Building Bazley's bound for ¹A₁, ³A₁ and ³B₂ in two electrons on charges 3/2, 1/2, 1/2 and 1/2 (square, R = 2.5 bohr)

Two electrons move in the continuum around fixed point charges: X(1), X(2), X(3) and X(4) go round a square of side R, where R = 2.5. In atomic units Ĥ = h₁ + h₂ + 1/r₁₂, with h = −∇²/2 − (3/2)/r_X(1) − (1/2)/r_X(2) − (1/2)/r_X(3) − (1/2)/r_X(4). Energies omit the Coulomb energy among the centres, 2·(1/4)/2.5 + 2·(3/4)/2.5 + (1/4)/3.536 + (3/4)/3.536 ≈ 1.083. The point group is C2v, with X(1) at (0, 0, 1.18), X(2) at (0, 1.77, −0.59), X(3) at (0, 0, −2.36) and X(4) at (0, −1.77, −0.59). In each of the sectors ¹A₁ (totally symmetric), ³A₁ and ³B₂ (transforming like y), the levels are E₀ ≤ E₁ ≤ …, with each multiplet counted once. Which configurations carry the lower bound on E₀?

Bounds are rounded outwards (lower ones down, upper ones up). Gaps and percentages come from the printed numbers.

The states of h below −0.219 are counted by the eigenvalues above 1 of its Birman–Schwinger kernel. Expanding that in 1540 Sturmians, with a bound on the rest, shows that eigenvalue number 30 is at most 0.969, so there are only 29: 12×a₁ + 7×b₂ + 7×b₁ + 3×a₂. Gaussian orbitals |i⟩ approximate those, and 3×a₁ + b₂ + 2×b₁ more, marked °, allow for correlation. Bounds on their residuals prove h ≥ Σ eᵢ|i⟩⟨i| − 0.219(1 − P), where P projects on all 35. These are the main ones used below, with their radius about the centre of charge, their mean inverse distance from each kind of centre (which shows where they sit) and their e:

orbital | √⟨r²⟩ | ⟨1/r_X(1)⟩ | ⟨1/r_X(2)⟩ | ⟨1/r_X(3)⟩ | e
1a₁ | 1.56 | 1.47 | 0.42 | 0.30 | −1.6777
2a₁ | 2.34 | 0.49 | 0.51 | 0.59 | −0.9862
1b₂ | 2.58 | 0.44 | 0.54 | 0.33 | −0.8549
3a₁ | 3.8 | 0.44 | 0.29 | 0.23 | −0.6259
4a₁ | 3.5 | 0.36 | 0.36 | 0.54 | −0.5832
2b₂ | 3.8 | 0.34 | 0.33 | 0.30 | −0.5120
5a₁ | 4.4 | 0.29 | 0.29 | 0.26 | −0.4572
3b₂ | 5.6 | 0.23 | 0.25 | 0.20 | −0.4088
7a₁ | 7.1 | 0.23 | 0.17 | 0.14 | −0.3311
13a₁° | 4.4 | 0.83 | 0.35 | 0.24 | −0.1548
15a₁° | 3.9 | 1.09 | 0.49 | 0.30 | −0.0520

Without repulsion a configuration has its bare energy, the sum of its e. A state with an electron outside P is only known to lie above −1.6777 − 0.219 = −1.8967, a ceiling on every bound from these orbitals. Bazley's projection restores part of the repulsion: by Cauchy–Schwarz, 1/r₁₂ is at least the operator that is (Q r₁₂ Q)⁻¹ on a set Q of configurations and 0 elsewhere, so that replacement lowers every level. A bound is set either by an eigenvalue of the matrix inside Q or by something left outside. Q starts from the lowest configuration. Each later step adds the lowest one outside if that holds the bound down, and otherwise the one that gains most at that step. The first few give a certificate: with their bare energies D on a diagonal and a rounded matrix M ≥ Q r₁₂ Q, completing squares in D + M⁻¹ − x leaves as many negative ones as there are eigenvalues below x. That is done with the exact M⁻¹ and shown rounded, without terms under 0.0005, and rounding M and x can leave it a little below the table's row for the same configurations. The conclusions use each table's last row, and not these short certificates.

¹A₁ has 15·16/2 (a₁⊗a₁) + 8·9/2 (b₂⊗b₂) + 9·10/2 (b₁⊗b₁) + 3·4/2 (a₂⊗a₂) = 207 configurations. From above, 256 correlated Gaussians give −2.5939, which leaves 0.7615 to recover from bare (1a₁)².

added to Q | its bare energy | bound set by | E₀ ≥ | recovered
(1a₁)² | −1.6777 − 1.6777 = −3.3554 | Q's matrix | −2.6833 | 88.3%
1a₁ 3a₁ | −1.6777 − 0.6259 = −2.3036 | Q's matrix | −2.6733 | 89.6%
1a₁ 13a₁° | −1.6777 − 0.1548 = −1.8325 | Q's matrix | −2.6688 | 90.2%
1a₁ 7a₁ | −1.6777 − 0.3311 = −2.0088 | Q's matrix | −2.6642 | 90.8%
1a₁ 15a₁° | −1.6777 − 0.0520 = −1.7297 | 1a₁ 2a₁ | −2.6639 | 90.8%
1a₁ 2a₁ | −1.6777 − 0.9862 = −2.6639 | Q's matrix | −2.6595 | 91.4%
(2a₁)² | −0.9862 − 0.9862 = −1.9724 | Q's matrix | −2.6578 | 91.6%
all 207 |  | Q's matrix | −2.6301 | 95.2%

For the first three, with x = −2.67:

rows of M | rows of M⁻¹, to four decimals | diagonal of D + M⁻¹ − x
1.489  −0.363  −0.172 | 0.6985  0.0856  0.0525 | 0.0131
−0.363  3.305  −0.558 | 0.0856  0.3222  0.0608 | 0.6886
−0.172  −0.558  3.199 | 0.0525  0.0608  0.3260 | 1.1635

The quadratic form is about 1.164(v₃ + 0.045v₁ + 0.052v₂)² + 0.685(v₂ + 0.121v₁)² + 0.0007v₁². Outside Q nothing is below 1a₁ 2a₁ at −2.6639, so E₀ ≥ −2.67, against the table's −2.6688.

³A₁ has 15·14/2 (a₁⊗a₁) + 8·7/2 (b₂⊗b₂) + 9·8/2 (b₁⊗b₁) + 3·2/2 (a₂⊗a₂) = 172 configurations. From above, 256 correlated Gaussians give −2.3151, which leaves 0.3488 to recover from bare 1a₁ 2a₁.

added to Q | its bare energy | bound set by | E₀ ≥ | recovered
1a₁ 2a₁ | −1.6777 − 0.9862 = −2.6639 | Q's matrix | −2.3372 | 93.7%
2a₁ 4a₁ | −0.9862 − 0.5832 = −1.5694 | Q's matrix | −2.3352 | 94.2%
1a₁ 4a₁ | −1.6777 − 0.5832 = −2.2609 | Q's matrix | −2.3333 | 94.8%
2a₁ 3a₁ | −0.9862 − 0.6259 = −1.6121 | Q's matrix | −2.3317 | 95.2%
2a₁ 13a₁° | −0.9862 − 0.1548 = −1.1410 | Q's matrix | −2.3302 | 95.7%
1a₁ 5a₁ | −1.6777 − 0.4572 = −2.1349 | Q's matrix | −2.3290 | 96.0%
2a₁ 7a₁ | −0.9862 − 0.3311 = −1.3173 | Q's matrix | −2.3280 | 96.3%
all 172 |  | Q's matrix | −2.3204 | 98.5%

For the first three, with x = −2.335:

rows of M | rows of M⁻¹, to four decimals | diagonal of D + M⁻¹ − x
3.07  −0.31  −0.57 | 0.3371  0.0238  0.0482 | 0.0082
−0.31  3.95  0.22 | 0.0238  0.2556  −0.0110 | 1.0212
−0.57  0.22  3.88 | 0.0482  −0.0110  0.2654 | 0.3395

The quadratic form is about 1.021(v₂ + 0.023v₁ − 0.011v₃)² + 0.339(v₃ + 0.143v₁)² + 0.0007v₁². Outside Q nothing is below 1a₁ 3a₁ at −2.3036, so E₀ ≥ −2.335, against the table's −2.3333.

³B₂ has 15·8 (a₁⊗b₂) + 9·3 (b₁⊗a₂) = 147 configurations. From above, 256 correlated Gaussians give −2.1698, which leaves 0.3628 to recover from bare 1a₁ 1b₂.

added to Q | its bare energy | bound set by | E₀ ≥ | recovered
1a₁ 1b₂ | −1.6777 − 0.8549 = −2.5326 | Q's matrix | −2.1930 | 93.6%
1b₂ 3a₁ | −0.8549 − 0.6259 = −1.4808 | 1a₁ 2b₂ | −2.1897 | 94.5%
1a₁ 2b₂ | −1.6777 − 0.5120 = −2.1897 | Q's matrix | −2.1897 | 94.5%
1a₁ 3b₂ | −1.6777 − 0.4088 = −2.0865 | Q's matrix | −2.1871 | 95.2%
2a₁ 2b₂ | −0.9862 − 0.5120 = −1.4982 | Q's matrix | −2.1860 | 95.5%
1b₂ 13a₁° | −0.8549 − 0.1548 = −1.0097 | Q's matrix | −2.1852 | 95.8%
1b₂ 7a₁ | −0.8549 − 0.3311 = −1.1860 | Q's matrix | −2.1843 | 96.0%
all 147 |  | Q's matrix | −2.1781 | 97.7%

For the first three, with x = −2.191:

rows of M | rows of M⁻¹, to four decimals | diagonal of D + M⁻¹ − x
2.95  −0.41  −0.36 | 0.3474  0.0314  0.0335 | 0.0058
−0.41  4.60  −0.06 | 0.0314  0.2203  0.0065 | 0.9305
−0.36  −0.06  3.79 | 0.0335  0.0065  0.2671 | 0.2684

The quadratic form is about 0.930(v₂ + 0.034v₁ + 0.007v₃)² + 0.268(v₃ + 0.124v₁)² + 0.0006v₁². Outside Q nothing is below 1a₁ 3b₂ at −2.0865, so E₀ ≥ −2.191, against the table's −2.1897.

Taking out of the full Q every configuration with an orbital of one symmetry lowers the bounds by:

orbitals | ¹A₁ | ³A₁ | ³B₂
a₁ | 0.7253 (to bare (1a₁)²) | 0.3435 (to bare 1a₁ 2a₁) | 0.3545 (to bare 1a₁ 1b₂)
b₂ | 0.0062 | 0.0014 | 0.3545 (to bare 1a₁ 1b₂)
b₁ | 0.0076 | 0.0011 | 0.0007
a₂ | under 0.0001 | under 0.0001 | 0.0007

The full bounds took 39 s. In the vector that attains each (uncertified), the slack comes from the projected repulsion and from replacing h by e. Those two parts reach from the unrounded bound up to that vector's own true energy, and so need not add up to the gap to the Gaussians' upper bound. That gap is also given relative to the ionization energy (the ion's ground energy, from a separate trial function, less this level's upper bound: −1.677 + 2.593 = 0.916 for ¹A₁, −1.677 + 2.315 = 0.638 for ³A₁, −1.677 + 2.169 = 0.492 for ³B₂).

sector | leading weights | true − projected repulsion | ⟨h₁ + h₂⟩ − bare | gap
¹A₁ | (1a₁)² 0.883, 1a₁ 2a₁ 0.081, 1a₁ 3a₁ 0.021 | 0.6670 − 0.6236 = 0.0434 | 0.0049 | 0.0362 (4.0%)
³A₁ | 1a₁ 2a₁ 0.959, 1a₁ 4a₁ 0.026, 1a₁ 5a₁ 0.0050 | 0.3284 − 0.3229 = 0.0055 | 0.0015 | 0.0053 (0.83%)
³B₂ | 1a₁ 1b₂ 0.953, 1a₁ 3b₂ 0.022, 1a₁ 2b₂ 0.018 | 0.3434 − 0.3328 = 0.0106 | 0.0011 | 0.0083 (1.7%)